Barta's rule for the Hubbard model on a square pyramid

The bonds ⟨ij⟩ are 1–2, 1–4, 1–5, 2–3, 2–5, 3–4, 3–5, 4–5. N electrons hop with amplitude −t, and a doubly occupied site costs U. Does Barta's rule, that E₀ ≥ min Hψ/ψ for positive ψ, apply to the lowest level E₀ of the sector named? Enclose that level.
  (a) N = 2; t = −1 on 1–2, 1–4, 2–3, 3–4 and 3 elsewhere; U = 3 on site 5 and −2 elsewhere; Sᶻ = 0; even under the site swap (1 2)(3 4), even under the site swap (1 3)(2 4) and odd under ↑ ↔ ↓
  (b) N = 2; t = −1; U = 3; Sᶻ = 0; even under the site swap (1 2)(3 4), even under the site swap (1 3)(2 4) and odd under ↑ ↔ ↓
  (c) N = 2; t = −2; U = 4 on site 5 and 3 elsewhere; Sᶻ = 0; even under the site swap (1 2)(3 4), even under the site swap (1 3)(2 4) and odd under ↑ ↔ ↓

Bounds are rounded outwards (lower ones down, upper ones up). Percentages come from the rounded numbers as printed.

(a) Label an empty site 0 and a full one 2, and order the creation operators by site, ↑ before ↓. A symmetry relabels them, and reordering gives a sign. The amplitudes (with their weights) are ψ₁ on 20000 (4), ψ₂ on ↑↓000 (4), ψ₃ on ↑0↓00 (4), ψ₄ on ↑00↓0 (4), ψ₅ on ↑000↓ (8), ψ₆ on 00002 (1). The weight w counts the configurations that share an amplitude, up to a sign. H is symmetric for the squared norm Σ wψ², and ⟨H⟩ = Σ wψ(Hψ)/Σ wψ². Now
  (Hψ)₁ = −2ψ₁ + 2ψ₂ + 2ψ₄ − 6ψ₅
  (Hψ)₂ = 2ψ₁ + 2ψ₃ − 6ψ₅
  (Hψ)₃ = 2ψ₂ + 2ψ₄ − 6ψ₅
  (Hψ)₄ = 2ψ₁ + 2ψ₃ − 6ψ₅
  (Hψ)₅ = −3ψ₁ − 3ψ₂ − 3ψ₃ − 3ψ₄ + 2ψ₅ − 3ψ₆
  (Hψ)₆ = −24ψ₅ + 3ψ₆
The rule needs every off-diagonal element of H to be negative or zero. Around ψ₂ → ψ₁ → ψ₅ → ψ₂ the elements are 2, −6, −3. An odd number are positive, and changing the signs of amplitudes keeps the elements' product. So they cannot all be made negative, and the rule does not apply.

For an upper bound, ψ = (3, 2, 2, 2, 5, 10) has Hψ = (−28, −20, −22, −20, −47, −90) and ⟨H⟩ = (−336 − 160 − 176 − 160 − 1880 − 900)/(36 + 16 + 16 + 16 + 200 + 100) = −301/32 ≤ −9.4062.

Making every off-diagonal element negative can only lower E₀, as replacing ψ by |ψ| shows, and then the rule holds. That matrix maps (6, 5, 5, 5, 7, 11) to (−74, −64, −62, −64, −82, −135), so E₀ ≥ −64/5 = −12.8. Completing squares keeps the signs:
  ⟨ψ|H + 10|ψ⟩ = (1/13)(−24ψ₅ + 13ψ₆)² + 2(4ψ₁ + ψ₂ + ψ₄ − 3ψ₅)² + (8/5)(ψ₂ + 5ψ₃ + ψ₄ − 3ψ₅)² + (66/1235)(−13ψ₂ − 13ψ₄ + 19ψ₅)² + (40/247)(13ψ₂ − 6ψ₄)² + (280/13)ψ₄² ≥ 0,
so E₀ ≥ −10.

Hence −10 ≤ E₀ ≤ −9.4062, a gap of 8.0% of the trial energy's depth below the best unsymmetrized configuration (at −2). Numerically (uncertified) E₀ ≈ −9.4220, so the lower bound has 97% of the slack.

(b) Now
  (Hψ)₁ = 3ψ₁ + 2ψ₂ + 2ψ₄ + 2ψ₅
  (Hψ)₂ = 2ψ₁ + 2ψ₃ + 2ψ₅
  (Hψ)₃ = 2ψ₂ + 2ψ₄ + 2ψ₅
  (Hψ)₄ = 2ψ₁ + 2ψ₃ + 2ψ₅
  (Hψ)₅ = ψ₁ + ψ₂ + ψ₃ + ψ₄ + 2ψ₅ + ψ₆
  (Hψ)₆ = 8ψ₅ + 3ψ₆
Around ψ₂ → ψ₁ → ψ₅ → ψ₂ the elements are 2, 2, 1, so again the rule does not apply.

For an upper bound, ψ = (5, −9, 10, −9, 1, −1) has Hψ = (−19, 32, −34, 32, −2, 5) and ⟨H⟩ = (−380 − 1152 − 1360 − 1152 − 16 − 5)/(100 + 324 + 400 + 324 + 8 + 1) = −4065/1157 ≤ −3.5133. Yet (1, 1, 1, 1, 1, 1) goes to (9, 6, 6, 6, 7, 11), from which the rule would give the false E₀ ≥ 6.

With its off-diagonal elements made negative, H maps (4, 6, 7, 6, 4, 4) to (−20, −30, −32, −30, −19, −20), so E₀ ≥ −5. Better,
  ⟨ψ|H + 4|ψ⟩ = (1/7)(8ψ₅ + 7ψ₆)² + 4(ψ₁ + 2ψ₂ + ψ₃ + ψ₅)² + 4(ψ₁ + ψ₃ + 2ψ₄ + ψ₅)² + (216/7)ψ₅² + 8(−ψ₁ + ψ₃)² + 12ψ₁² ≥ 0,
so E₀ ≥ −4.

Hence −4 ≤ E₀ ≤ −3.5133, a gap of 14% of the trial energy's depth below the best unsymmetrized configuration (at 0). Numerically E₀ ≈ −3.5189, so the lower bound has 99% of the slack.

(c) Now
  (Hψ)₁ = 3ψ₁ + 4ψ₂ + 4ψ₄ + 4ψ₅
  (Hψ)₂ = 4ψ₁ + 4ψ₃ + 4ψ₅
  (Hψ)₃ = 4ψ₂ + 4ψ₄ + 4ψ₅
  (Hψ)₄ = 4ψ₁ + 4ψ₃ + 4ψ₅
  (Hψ)₅ = 2ψ₁ + 2ψ₂ + 2ψ₃ + 2ψ₄ + 4ψ₅ + 2ψ₆
  (Hψ)₆ = 16ψ₅ + 4ψ₆
Around ψ₂ → ψ₁ → ψ₅ → ψ₂ the elements are 4, 4, 2, so again the rule does not apply.

For an upper bound, ψ = (3, −4, 4, −4, 0, 0) has Hψ = (−23, 28, −32, 28, −2, 0) and ⟨H⟩ = (−276 − 448 − 512 − 448)/(36 + 64 + 64 + 64) = −421/57 ≤ −7.3859. Yet (1, 1, 1, 1, 1, 1) goes to (15, 12, 12, 12, 14, 20), from which the rule would give the false E₀ ≥ 12.

With its off-diagonal elements made negative, H maps (8, 10, 11, 10, 7, 8) to (−84, −104, −108, −104, −66, −80), so E₀ ≥ −21/2 = −10.5. Better,
  ⟨ψ|H + 8|ψ⟩ = (4/3)(4ψ₅ + 3ψ₆)² + 8(ψ₁ + 2ψ₂ + ψ₃ + ψ₅)² + 8(ψ₁ + ψ₃ + 2ψ₄ + ψ₅)² + (176/3)ψ₅² + 16(−ψ₁ + ψ₃)² + 12ψ₁² ≥ 0,
so E₀ ≥ −8.

Hence −8 ≤ E₀ ≤ −7.3859, a gap of 8.3% of the trial energy's depth below the best unsymmetrized configuration (at 0). Numerically E₀ ≈ −7.4079, so the lower bound has 96% of the slack.